Spin conditions in density-matrix bounds: NiN, (13e, 9o)

The bond length is set to 1.58 Å. H is the Coulomb Hamiltonian of 13 electrons in the 9 natural orbitals of a CASSCF/cc-pVDZ solution, averaged equally over ²B₂ and ⁴A₂, with 11 inner orbitals (7 a₁, 2 b₁, 2 b₂) kept full. This finite model is defined by its integrals in double precision, and its lower bounds say nothing about the continuum.

Orbitals (C2v labels; main atomic weights):
1 (a₁), 2 (a₂): Ni 3dδ
3 (b₂): π; Ni 3d 69%, N 2p 31%
4 (a₁): σ; Ni 3d 49%, N 2p 47%
5 (b₁): π; Ni 3d 63%, N 2p 36%
6 (a₁): mixed σ; Ni 4s 49%, Ni 3d 27%
7 (b₂): π*; N 2p 66%, Ni 3d 31%
8 (b₁): π*; N 2p 61%, Ni 3d 36%
9 (a₁): σ*; Ni 4s 42%, N 2p 32%

The determinant Φ with occupations |222222100⟩ and unpaired spins up lies at −1560.9501 hartree. E is H's lowest doublet eigenvalue, in millihartree (mEh) from there, and −E will be called the correlation energy. How much does each way of imposing the spin tighten the lower bound, and can the bounds order the doublet and the quartet of this H?

Energy bounds are rounded outwards (lower ones down, upper ones up). The gaps and percentages that follow come from the printed numbers.

⟨H⟩ is linear in the one- and two-electron density matrices (the moments), so its minimum under conditions that every state obeys is a lower bound, here certified in interval arithmetic. The minimizing moments are called the optimum. With annihilators a, occupations n = a†a and their total N, ⟨B†B⟩ ≥ 0 for any linear combination B of monomials aa (D), a†a† (Q) or a†a (G). For aaa (T1) or a†aa (T2), the three-electron terms cancel in ⟨B†B + BB†⟩ ≥ 0. T2′ is ⟨B†B + CC†⟩ ≥ 0, where C is of type a†aa and B adds single annihilators to it.

Full CI (470 ²B₂ functions) gives a state Ψ with the leading weights |222222100⟩ 0.716, |222202120⟩ 0.069, |222220102⟩ 0.037, |221212210⟩ 0.035, |221122201⟩ 0.024, |222112111⟩ 0.023 and occupations 1.985, 1.983, 1.895, 1.897, 1.721, 1.878, 1.104, 0.305, 0.232. Another doublet lies only about 3.5 mEh higher, so an optimum may resemble a mixture of states more than Ψ. Ψ proves E ≤ −284.80 and is numerically exact, so a lower bound's gap to that is its own slack. The lowest quartet (⁴A₂, led by |222221110⟩ 0.761, |222220111⟩ 0.049) is at most −274.25 and the lowest sextet (⁶A₁, led by |212221111⟩ 0.757, |212211121⟩ 0.066) is at most −204.8.

With only ⟨X(N − 13)⟩ = 0, for X = 1 or a†a, every spin is admitted. ⟨X(S_z − 1/2)⟩ = 0 admits every S ≥ 1/2. ⟨S²⟩ = 3/4 can also be put on spin-averaged moments. One can also fix ⟨S²⟩ together with any S_z of the doublet. In the top component, S_z = 1/2, which is Ψ's and has 7 ↑ and 6 ↓ electrons, ⟨S₋S₊⟩ = 3/4 − 1/2×3/2 = 0, so ⟨XS₊⟩ = 0 as well.

Lower bounds on E, with gaps over the correlation energy (– was not run):
imposed | moments | DQG | DQG+T1 | DQG+T1+T2′ | seconds | ⟨S²⟩ at DQG
no spin | 498 | −340.9 (20%) | −332.9 (17%) | −307.0 (7.8%) | 0.2/0.6/4.0 | 1.82
S², averaged | 498 | −333.2 (17%) | −329.7 (16%) | −303.06 (6.4%) | 0.2/0.5/3.4 | 0.75
S_z = 1/2 alone | 1,279 | −332.4 (17%) | −326.3 (15%) | – | 6.3/4.0 | 2.07
S², S_z = 1/2, S₊ | 1,279 | −321.6 (13%) | −318.1 (12%) | −296.74 (4.2%) | 1.2/2.3/47 | 0.75

The top component closes 24% of the averaged DQG gap.

With S_z = 1/2 alone, the DQG optimum breaks ⟨XS₊⟩ = 0 for X = a†₈↓a₈↑.
term of XS₊ | Ψ | that optimum
a†₁↑a†₈↓a₈↑a₁↓ | −0.002 | −0.002
a†₂↑a†₈↓a₈↑a₂↓ | −0.003 | −0.001
a†₃↑a†₈↓a₈↑a₃↓ | 0.006 | 0.018
a†₄↑a†₈↓a₈↑a₄↓ | 0.004 | 0.030
a†₅↑a†₈↓a₈↑a₅↓ | −0.026 | −0.001
a†₆↑a†₈↓a₈↑a₆↓ | −0.001 | 0.096
a†₇↑a†₈↓a₈↑a₇↓ | −0.003 | 0.166
n₈↓ − n₈↑n₈↓ | 0.031 | 0.196
a†₈↓a†₉↑a₉↓a₈↑ | −0.006 | −0.011
sum | 0.000 | 0.491

Even in the top component, the DQG optimum violates T1, for example on orbitals 4 [σ], 6 [mixed σ] and 9 [σ*]. For B = a₉↓a₆↑a₄↓ (braces are anticommutators), {B†, B} = n₄↓n₆↑n₉↓ + (1−n₄↓)(1−n₆↑)(1−n₉↓) = 1 − n₄↓ − n₆↑ − n₉↓ + n₄↓n₆↑ + n₄↓n₉↓ + n₆↑n₉↓ has the mean 0.021 in Ψ, but −0.017 in that optimum. Alone, this inequality gives E ≥ −321.4, closing 0.5% of the gap.

There too, the DQG optimum violates T2, for example on orbitals 4 [σ], 5 [π], 6 [mixed σ], 8 [π*] and 9 [σ*]. Take B₁ = a†₅↓a₆↑a₄↓ and B₂ = a†₈↓a₉↓a₆↑.
rounded mean of | Ψ | DQG
{B₁†, B₁} = n₄↓(1−n₅↓)n₆↑ + (1−n₄↓)n₅↓(1−n₆↑) = n₅↓ − n₄↓n₅↓ + n₄↓n₆↑ − n₅↓n₆↑ | 0.115 | 0.126
{B₂†, B₂} = n₆↑(1−n₈↓)n₉↓ + (1−n₆↑)n₈↓(1−n₉↓) | 0.039 | −0.002
{B₁†, B₂} = −[n₆↑ + (1−n₆↑)]a†₄↓a†₈↓a₉↓a₅↓ = −a†₄↓a†₈↓a₉↓a₅↓ | −0.040 | −0.066
The last column's −0.002 for B₂ is already impossible, and the cross term makes it worse. For B = B₁ + 2B₂, ⟨B†B + BB†⟩ = 0.126 − 4×0.002 − 4×0.066 = −0.146, against 0.111 in Ψ. Alone, this 2×2 block gives E ≥ −321.4, closing 0.5% of the gap.

With averaged moments, the DQG optimum violates T1, for example on orbitals 3 [π] and 7, 8 [π*]. Take B₁ = a₈↓a₈↑a₃↑ and B₂ = a₇↓a₇↑a₃↑.
rounded mean of | averaged Ψ | DQG
{B₁†, B₁} = n₃↑n₈↑n₈↓ + (1−n₃↑)(1−n₈↑)(1−n₈↓) = 1 − n₃↑ − n₈↑ − n₈↓ + n₃↑n₈↑ + n₃↑n₈↓ + n₈↑n₈↓ | 0.112 | 0.079
{B₂†, B₂} = n₃↑n₇↑n₇↓ + (1−n₃↑)(1−n₇↑)(1−n₇↓) | 0.058 | −0.005
{B₁†, B₂} = [n₃↑ + (1−n₃↑)]a†₈↑a†₈↓a₇↓a₇↑ = a†₈↑a†₈↓a₇↓a₇↑ | 0.002 | −0.065
The last column's −0.005 for B₂ is already impossible, and the cross term makes it worse. For B = B₁ + B₂, ⟨B†B + BB†⟩ = 0.079 − 0.005 − 2×0.065 = −0.056, against 0.174 in the averaged Ψ.

The quartet is bounded with averaged moments and ⟨S²⟩ = 15/4. With the top component's bounds and the two trial energies, that encloses its height above the doublet.
conditions | quartet ≥ | at least | at most
DQG | −322.7 | −322.7 − (−284.80) = −37.90 | −274.25 − (−321.6) = 47.35
DQG+T1 | −318.2 | −318.2 − (−284.80) = −33.40 | −274.25 − (−318.1) = 43.85
DQG+T1+T2′ | −297.9 | −297.9 − (−284.80) = −13.10 | −274.25 − (−296.74) = 22.49
No rung decides the order.